Temple's bound with a proved gap for a 16-site piece of the square lattice in the Hubbard model

The sites, with one orbital each, lie on a square grid:

     1   2
 3   4   5   6   7
 8   9  10  11  12
    13  14
    15  16

The 22 nearest-neighbour bonds are 1–2, 3–4–5–6–7, 8–9–10–11–12, 13–14, 15–16, 1–4, 2–5, 3–8, 4–9, 5–10, 6–11, 7–12, 9–13, 10–14, 13–15 and 14–16. The Hamiltonian is H = −t Σ hᵢⱼ + U Σ nᵢ↑nᵢ↓, where hᵢⱼ = Σσ (c†ᵢσ cⱼσ + h.c.) hops along a bond. Here t = 1 and U = 3, so energies are in units of t.

With four electrons and total spin 0, this finite lattice model has 5,440 multiplets, with energies E₀ ≤ E₁ ≤ …. We bound E₀ from both sides, using only products of the Hamiltonian with vectors.

Bounds are rounded outwards: lower ones (including Temple's ρ) down, and upper ones (the mean energies) up. Differences and percentages come from the printed numbers.

Temple's inequality says that a state with mean energy m and variance σ² gives E₀ ≥ m − σ²/(ρ − m), provided that m < ρ ≤ E₁. It follows from ⟨(H − E₀)(H − ρ)⟩ ≥ 0. A Ritz value for E₁ is an upper bound, so it can't serve as ρ. But the repulsion is positive, so no level Eⱼ falls as U grows, and at U = 0 all are known. The one-electron levels are ±3.0978, ±2.1889, ±2.0541, ±1.4142, ±1.0208, ±0.4569, ±0.3771 and 0 (twice). Listing their occupations from the lowest up, the free singlets begin:

level | occupations | energy
E₀ | 22 | −10.5734
E₁ | 211 | −10.4386
E₂ | 202 | −10.3038
E₃ | 2101 | −9.7987
E₄ | 2011 | −9.6639
E₅ | 121 | −9.5297

The free E₁ gives ρ = −10.439, but at U = 3 the best trial state has m = −10.002470, which is above it. So start from E₃ ≥ −9.799 and raise U in steps, with the start and the steps planned from the numerical low spectrum up to the final U. Eⱼ ≥ x means that at most j levels lie below x, so finding i of them in a window under x leaves at most j − i below the window, there and at all larger U. Residuals verify each value to 10⁻⁴ (0.06 s in all, without the planning).

U | known | eigenvalues found below that | conclusion
2.1 | E₃ ≥ −9.799 | −9.8155 | E₂ ≥ −9.816
2.8 | E₂ ≥ −9.816 | −9.8331 | E₁ ≥ −9.834

So ρ = −9.834 is valid at U = 3, whereas such a chain from E₂ is estimated to end near −10.32. The trial states are Lanczos vectors grown from the free ground singlet, which has Σ⟨nᵢ↑nᵢ↓⟩ = 2×0.0012 + 2×0.0027 + 0.0166 + 2×0.0419 + 2×0.0440 + 2×0.0114 + 0.0270 + 2×0.0238 + 2×0.0084 = 0.3104, and so m ≈ −10.5734 + 3×0.3104. The tridiagonal matrix begins with −9.64, −1.40, −0.88, 3.47, 0.99 on its diagonal and 1.50, 3.16, 5.57, 6.48 beside it. Lehmann's bound is Temple's for the vector of the same Krylov space that makes it highest. Widths are shares of the 0.360 that m gains in all.

Lanczos steps | m ≥ E₀ | σ² | ρ − m | Temple | width | Lehmann | width
0 | −9.642 | 2.26 | −0.192 | no bound | – | no bound | –
1 | −9.9084 | 0.303 | 0.0744 | −14.0 | 1137% | −13.7 | 1053%
2 | −9.9465 | 0.1476 | 0.1125 | −11.26 | 365% | −10.83 | 245%
3 | −9.9619 | 0.0672 | 0.1279 | −10.49 | 147% | −10.28 | 88%
4 | −9.972 | 0.0457 | 0.138 | −10.31 | 94% | −10.13 | 44%
6 | −9.984 | 0.0250 | 0.150 | −10.16 | 49% | −10.039 | 15%
8 | −9.9937 | 0.0236 | 0.1597 | −10.15 | 43% | −10.022 | 7.9%
10 | −10.000 | 0.00885 | 0.166 | −10.054 | 15% | −10.013 | 3.6%
12 | −10.00197 | 0.00203 | 0.16797 | −10.015 | 3.6% | −10.0065 | 1.3%
15 | −10.00240 | 0.000219 | 0.16840 | −10.0038 | 0.39% | −10.00303 | 0.18%
20 | −10.002470 | 0.00001176 | 0.168470 | −10.002540 | 0.019% | −10.002499 | 0.0081%

Taking E₀ ≈ −10.002470, after eight steps the upper bound is off by 0.0088 and Temple's by 0.15. The inequality allows the admixed states to sit at ρ, 0.168 above E₀, while their typical excitation energy σ²/(m − E₀) is 0.0236/0.0088 ≈ 2.7. The numerical E₁ ≈ −9.806 in place of ρ would narrow Temple's last bracket by a factor of 1.17. Temple's last bound is −10.002540, and Lehmann's best gives −10.002499 ≤ E₀ ≤ −10.002470. This singlet is nondegenerate, with the next at least 0.168470 higher.